Random isotopes in a harmonic triangular tube: the zero-point energy

Atoms of mass 1 on the infinite triangular tube (three legs, joined by a triangle of rungs at every step) have one displacement x each. A site has 2 leg bonds and 2 rung bonds. A bond costs ½K(x_i − x_j)², with K = 1 (leg) and 1 (rung). Independently, with probability 1/2, each atom has its mass multiplied by 4.
Bound the quantum ground-state energy per atom, e, with ħ = 1.

Bounds and ranges, including those in percent, are rounded outwards (lower ends down, upper ends up). Gaps and other percentages come from the printed bounds.

Let ξ = 1 or 1/4 be the factor on an atom's inverse mass, so that ξ_k = ⟨ξᵏ⟩ = 5/8, 17/32, 65/128, 257/512, 1025/2048. With D the force-constant matrix in mass-weighted coordinates, e = ½ tr √D per atom. This is 0.94978 to 0.94982 if every ξ = 1, and 0.47489 to 0.47491 if every ξ = 1/4. It is jointly concave in the ξ's and, as a trace norm, jointly convex in their square roots. By Jensen's inequality, the uniform crystal with ξ = 5/8 gives e ≤ 0.7509, and that with ξ = 9/16 = ⟨√ξ⟩² gives e ≥ 0.7123. The latter is also the energy of two pure domains, up to rounding.

At most μ₀ = 1 mode per atom can have ω > 0. The moments μ_k = tr Dᵏ per atom are sums over closed walks on the atoms. Staying has the weight 4/m, and stepping along a bond −K/m. Using one atom j times brings a factor ξ_j:
μ₁ = 4ξ₁ = 5/2
μ₂ = 16ξ₂ + 4ξ₁² = 161/16
μ₃ = 64ξ₃ + 48ξ₁ξ₂ − 2ξ₁³ = 12275/256
μ₄ = 256ξ₄ + 256ξ₁ξ₃ + 132ξ₂² − 8ξ₁²ξ₂ + 8ξ₁⁴ = 126241/512
μ₅ = 1024ξ₅ + 1280ξ₁ξ₄ + 1360ξ₂ξ₃ + 80ξ₁²ξ₃ + 70ξ₁ξ₂² + 140ξ₁³ξ₂ − 20ξ₁⁵ = 10857875/8192

Now 2e sums ω over the modes, and μ_k sums ω²ᵏ. By Hölder's inequality, e ≤ ½√(μ₀μ₁) ≤ 0.7906 and e ≥ ½√(μ₁³/μ₂) ≥ 0.6230. Polynomials that are nonnegative for ω ≥ 0 and have no odd power beyond ω, summed over the modes, do better:
(ω − 1)²(ω − 2.5)²(ω² + 7ω + 14.75) = ω⁶ − 17ω⁴ + 138.1875ω² − 214.375ω + 92.1875 ≥ 0, so 428.75e ≤ 92.1875μ₀ + 138.1875μ₁ − 17μ₂ + μ₃, or e ≤ 0.7337.
ω(ω − 1.5)²(ω − 2.5)²(316ω³ + 2528ω² + 7201ω + 7680) = 316ω⁸ − 5597ω⁶ + 36387.25ω⁴ − 129135.9375ω² + 108000ω ≥ 0, so 216000e ≥ 129135.9375μ₁ − 36387.25μ₂ + 5597μ₃ − 316μ₄, or e ≥ 0.6812.

Such polynomials with n double roots need the moments up to μ_2n, and the best roots are Gauss nodes. The moments are exact, from an expansion in the fluctuations of ξ with the listed number of terms.
n | μ_2n/μ_(2n−1) | terms | e ≥ | e ≤ | gap/upper bound | seconds from n − 1 to n
2 | 5.14 | 194 | 0.686 | 0.731 | 6.2% | 0.002
3 | 5.54 | 940 | 0.7044 | 0.7227 | 2.5% | 0.004
4 | 5.78 | 4134 | 0.7086 | 0.7196 | 1.5% | 0.008
5 | 5.94 | 16538 | 0.7107 | 0.7178 | 0.99% | 0.03
6 | 6.05 | 64252 | 0.7120 | 0.7170 | 0.70% | 0.1
8 | 6.20 | 872100 | 0.71340 | 0.71616 | 0.39% | 2
9 | 6.25 | 3136224 | 0.71375 | 0.71595 | 0.31% | 10
In all, 0.71375 ≤ e ≤ 0.71595.

The random mixture lies 0.1% to 0.6% above two pure domains, so zero-point motion strictly favours demixing. At other probabilities, with n = 8 or the domains for the lower bound:
probability | μ₁ | μ₂ | e ≥ | e ≤ | excess over domains
0.1 | 3.7 | 17.9225 | 0.90229 (domains) | 0.90421 | at most 0.22%
0.25 | 3.25 | 14.890625 | 0.83182 | 0.83422 | 0.08% to 0.39%
0.75 | 1.75 | 5.515625 | 0.59381 | 0.59668 | 0.02% to 0.52%
0.9 | 1.3 | 2.9225 | 0.52237 (domains) | 0.52427 | at most 0.37%